Is there a gap in a qubit chain with the move 011 ↔ 110?

Each site of an infinite chain has the states |0⟩, |1⟩, and H = Σhᵢ, where hᵢ acts on 3 consecutive sites as P₁ + (1/2)P₂, with orthogonal projectors on
P₁: |011⟩ − 2|110⟩
P₂: the span of |100⟩, |101⟩, |111⟩
Bound Δ, the infimum of the positive spectrum over all finite defects and domain walls between zero-energy states.

All bounds are rounded outwards (lower ones down, upper ones up). The percentage width comes from the printed bounds, as does the percentage after “at least”, which is rounded down.

The moves conserve the count N(1). Up to period 3, the repeating pattern on which no term acts is 0.

Upper bounds. H maps a finite defect in such patterns only to other shapes and positions of it, and any positive level among these is at least Δ (z is the Bloch phase per step, tried at ±1). A search of hundreds of defects for low levels gave these examples:
- …000 11 000… only hops, in steps of 1. On it 10H = 15 − 4z − 4z⁻¹. At z = 1 this is 7/10.
- …000 1 000… cannot move. On it H = 1/2.

On 4 sites, h₁+h₂ splits the strings on which it acts into connected classes:
0011 0110 1100: [[2,−4,0], [−4,10,−4], [0,−4,13]]/10, characteristic polynomial 50x³ − 125x² + 72x − 1, eigenvalues 0.0142, 0.869, 1.62
0100 (and 4 more with this spectrum): 1/2
0111 1101 (and 1 more with this spectrum): [[7,−4], [−4,13]]/10, eigenvalues 1/2, 3/2
1111: 1

On 5 sites, h₁+h₂+h₃ has these classes:
00011 00110 01100 11000: [[2,−4,0,0], [−4,10,−4,0], [0,−4,15,−4], [0,0,−4,13]]/10, characteristic polynomial 100x⁴ − 400x³ + 503x² − 202x + 3, eigenvalues 0.0154, 0.813, 1.23, 1.94
00100 (and 7 more with this spectrum): 1/2
00111 01101 11001 (and 1 more with this spectrum): [[7,−4,0], [−4,15,−4], [0,−4,13]]/10, eigenvalues 1/2, 11/10, 19/10
01111 11011 11110: [[12,−4,0], [−4,15,−4], [0,−4,18]]/10, characteristic polynomial (2x − 3)(25x² − 75x + 46), eigenvalues (15 − √41)/10, 3/2, (15 + √41)/10
10011 10110 11100: [[7,−4,0], [−4,15,−4], [0,−4,18]]/10, characteristic polynomial 100x³ − 400x² + 469x − 149, eigenvalues 0.514, 1.37, 2.12
10100 (and 1 more with this spectrum): 1
10111 11101: [[6,−2], [−2,9]]/5, eigenvalues 1, 2
11111: 3/2

A short certificate, checked exactly, is M = 0.95{h₁,h₂} + 0.05{h₂,h₃} + {h₁,h₃} + ΣᵢΣ_P aᵢ(P) g(P) Pᵢ ≥ 0, where h = Σg(P) P:
projector | g | a₁, a₂, a₃ | g − Σa
P₁ | 1 | −0.2, 0.5, 0.23 | 0.47
P₂ | 1/2 | 0.01, 0.01, 0.01 | 0.47
The anticommutators have total weight 1 at each distance up to 2, as in H², and farther terms commute and have products ≥ 0. So the translates of M add up to at most H² − 0.47H, and Δ ≥ 0.47. On each class of connected states on which a term acts, M is
00011 00110 01100 11000: [[46,−96,8,0], [−96,300,−302,152], [8,−302,909,−614], [0,152,−614,605]]/1000, eigenvalues 0.000207, 0.104, 0.272, 1.48
00100 (and 7 more with this spectrum): 1/200
00111 01101 11001: [[115,−296,152], [−296,909,−614], [152,−614,605]]/1000, eigenvalues 0.00495, 0.155, 1.47
01011 01110 11010: [[61,−192,160], [−192,699,−620], [160,−620,605]]/1000, characteristic polynomial (200x − 1)(40000x² − 54400x + 1951), eigenvalues 1/200, 0.0369, 1.32
01111 11011 11110: [[385,−580,160], [−580,981,−632], [160,−632,1509]]/1000, eigenvalues 0.000421, 0.813, 2.06
10011 10110 11100: [[251,−496,8], [−496,1295,−606], [8,−606,1710]]/1000, eigenvalues 0.0208, 1.04, 2.19
10100 (and 1 more with this spectrum): 51/100
10111 11101: [[81,−60], [−60,171]]/100, eigenvalues 51/100, 201/100
11111: 203/200

Lower bounds. Let εₘ be the least nonzero level of m consecutive terms with open ends. Terms more than 2 apart commute, so their products are ≥ 0, and ‖h‖ ≤ 1. Squaring the block and adding its translates, as Knabe did, then gives Δ ≥ (mεₘ − 2²)/(m − 2), which no length below makes positive. More flexibly, a semidefinite program makes Σᵢⱼhᵢhⱼ/(m − |i − j|) − γΣhᵢ/m + Y⊗1 − 1⊗Y ≥ 0 on the block, where Y acts on the excited states of m − 1 terms, within each class of strings that they connect. Over all translates Y cancels and only distant products are missing, so H² ≥ γH and Δ ≥ γ.
m | largest matrix | εₘ ≥ | in the class of | unknowns in Y | γ | seconds
3 | 4 | 0.0154 | 00011 | 18 | 0.499999 | 0.07
4 | 6 | 0.0155 | 000011 | – | not run | 0.01
5 | 10 | 0.0155 | 0000011 | – | not run | 0.02
6 | 15 | 0.0155 | 00000011 | – | not run | 0.03
7 | 21 | 0.0155 | 000000011 | – | not run | 0.07
8 | 35 | 0.0155 | 0000000011 | – | not run | 0.2
9 | 56 | 0.0155 | 00000000011 | – | not run | 0.5

What mattered at m = 3. Each version of that inequality is limited by a worst block state (uncertified), whose products at distance 0, 1, … add up to about the best γ, in units of its energy. With Y = 0 it has 0.8, 49.6, 49.6% of its energy on successive terms, whereas Y forces equal shares.
version | % of its energy in the leading parts of h | products by distance | γ
Y = 0 | P₁: 54, P₂: 46 | 0.770, −1.149, 0.107 | none
full | P₂: 100 | 0.500, ≈0, ≈0 | 0.499999

So 0.499999 ≤ Δ ≤ 1/2, a width of under 0.001% of the upper bound. The level ε₉ ≤ 0.0156, with ≈0, ≈0, ≈0, ≈0, ≈0, <1, 4, 42, 54% of its energy on successive terms, lies at least 96% below Δ: the ends put it inside the bulk gap.